Saturation field of competing exchange on the doubled hexagonal close-packed lattice, J = (1, −1, 0.5)

Spins 1/2 sit on the infinite doubled hexagonal close-packed lattice (two copies, or layers, joined site by site). Its 3D cell has four sites (A1 to A4), and A1(1,0,0) is A1 shifted by (1,0,0) cells. Each cell's 26 bonds form three symmetry classes:
class 1, J₁ = 1: A1–A1(1,0,0), A1–A1(0,1,0), A1–A1(1,1,0), A2–A2(1,0,0), A2–A2(0,1,0), A2–A2(1,1,0), A3–A3(1,0,0), A3–A3(0,1,0), A3–A3(1,1,0), A4–A4(1,0,0), A4–A4(0,1,0), A4–A4(1,1,0) (in a layer, making sheets)
class 2, J₂ = −1: A1–A3, A1–A3(−1,0,0), A1–A3(0,1,0), A1–A3(0,0,−1), A1–A3(−1,0,−1), A1–A3(0,1,−1), A2–A4, A2–A4(−1,0,0), A2–A4(0,1,0), A2–A4(0,0,−1), A2–A4(−1,0,−1), A2–A4(0,1,−1) (in a layer, making separate nets)
class 3, J₃ = 0.5: A1–A2, A3–A4 (rungs, making dimers)
H = Σ J Sᵢ·Sⱼ − h Σ Sᶻᵢ counts each bond once, with ħ = 1. Bound h*, the least h at which the fully polarized state is a ground state.

Bounds are rounded outwards (lower ones down, upper ones up), and a tiny safety margin can shift even round values. Gaps and percentages come from the printed bounds.

Let p₁, p₂, p₃ average the singlet projector Π = 1/4 − S·S by class, and n average ν = 1/2 − Sᶻ. A cell's energy exceeds the polarized state's by −12p₁ + 12p₂ − p₃ + 4hn. Since 0 ≤ Πᵢⱼ ≤ νᵢ + νⱼ, and the antiferromagnetic couplings sum to 6.5 at A1, h* ≤ 6.5.

Give a magnon, or one flipped spin, the amplitudes u = −1, 1, −1, 1 on A1, A2, A3, A4, changing sign with each step along the second axis. A bond's Π is then (Δu)²/2, and by class Σ(Δu)² is 8 × 2² = 32, 4 × 2² = 16 and 2 × 2² = 8. So h* ≥ (32 − 16 + 0.5 × 8)/(2 × 4) = 5/2 = 2.5.

Each of these optimized states lies below the polarized one for h under its entry, by interval arithmetic.
state | h* ≥
two 12-site clusters, repeated by (2,0,−1) (1,2,0) (1,0,1), with n = 0.01 | 2.486
two 12-site clusters joined by six 4-site gates, repeated by (2,0,−1) (1,2,0) (1,0,1), with n = 0.01 | 2.489
A search for compact bound states of two, three or four magnons found none that beats one magnon.

Spread the coefficients of −12p₁ + 12p₂ − p₃ + 4hn over a cluster to make an operator W, perhaps with added terms whose weights cancel over equivalent places. If W ≥ 0, then summing its symmetry copies shows that no state lies below the polarized one, so h* ≤ h. Here are six of 49 clusters tried with tuned weights, each the best trade-off of bound and simplicity in its size range, except V, picked as a weaker contrast:
I, a class-1 triangle with three of its 26 neighbours: A1, A1(1,0,0), A1(0,−1,0), A2(1,0,0), A3, A3(0,0,−1)
II, a tetrahedron with four of its 29 neighbours: A1, A3, A3(−1,0,0), A3(0,1,0), A2, A4, A4(−1,0,0), A4(0,1,0)
III, a class-1 triangle with five of its 26 neighbours and two further sites: A1, A1(1,0,0), A1(0,−1,0), A3, A3(0,0,−1), A4, A4(0,0,−1), A2, A2(1,0,0), A2(0,−1,0)
IV, a tetrahedron with eight of its 29 neighbours: A1, A3, A3(−1,0,0), A3(0,1,0), A1(0,0,1), A2, A1(1,0,0), A1(−1,0,0), A1(0,1,0), A1(0,−1,0), A1(1,1,0), A1(−1,−1,0)
V, A1 with seven of its 13 neighbours and four further sites: A1, A2, A3, A3(−1,0,0), A3(0,1,0), A3(0,0,−1), A3(−1,0,−1), A3(0,1,−1), A1(0,0,1), A1(0,0,−1), A2(0,0,1), A2(0,0,−1)
VI, A1 with its 13 neighbours: A1, A2, A1(1,0,0), A1(−1,0,0), A1(0,1,0), A1(0,−1,0), A1(1,1,0), A1(−1,−1,0), A3, A3(−1,0,0), A3(0,1,0), A3(0,0,−1), A3(−1,0,−1), A3(0,1,−1)
The table has the best h at which a search by Newton's method certified each, to 0.001, with the number of free weights in brackets.
cluster | sites | equal weights | tuned weights | added pair terms | added three-site terms | gap relative to 2.500 | seconds
I | 6 | 6.585 | 3.123 (5) | 3.100 (9) | 3.090 (17) | 24% | 2
II | 8 | 4.501 | 3.046 (2) | 3.043 (4) | 3.001 (8) | 20% | 4
III | 10 | 5.501 | 3.018 (2) | 3.018 (4) | 3.001 (8) | 20% | 8
IV | 12 | 6.243 | 2.897 (9) | 2.879 (19) | not run | 15% | 12
V | 12 | 6.001 | 3.132 (6) | 3.114 (20) | not run | 25% | 10
VI | 14 | 4.629 | 2.847 (7) | 2.842 (15) | not run | 14% | 32

At h = 2.85, number the sites of VI from 1 to 14 and share out these weights evenly:
Π, class 1, total −12: −6.54 over 1–3, 1–4, 1–5, 1–6, 1–7, 1–8; −2.38 over 3–6, 4–8, 5–7; −0.5 over 3–7, 4–5, 6–8; −2.58 over 9–10, 9–11, 10–11, 12–13, 12–14, 13–14
Π, class 2, total 12: 6.29 over 1–9, 1–10, 1–11, 1–12, 1–13, 1–14; 5.71 over 3–9, 3–12, 4–10, 4–13, 5–11, 5–14, 6–9, 6–12, 7–11, 7–14, 8–10, 8–13
Π, class 3, total −1: −1 over 1–2
ν, total 11.4: 3.79 over 1; 0.79 over 2; 6.19 over 3, 4, 5, 6, 7, 8; 0.63 over 9, 10, 11, 12, 13, 14
With 1 to 6 flipped spins, W's lowest levels are 0.00067, 0.0018, 0.0014, 0.11, 0.29, 0.54, and no other sector of flipped spins goes below the least of them. Interval Cholesky factorization proves W ≥ 0.00066 outside the polarized state, where it vanishes, so h* ≤ 2.85. The table's 2.847 comes from a separate certificate at that h, with the weights tuned to seven decimals.

The best upper bound is the table's entry for VI with added pair terms, whose certificate isn't printed. So 2.500 ≤ h* ≤ 2.842. Cluster VI closes 91% of the distance from 6.5 to 2.500. No state tried beats the single magnon's 2.500, but the bounds leave room for one.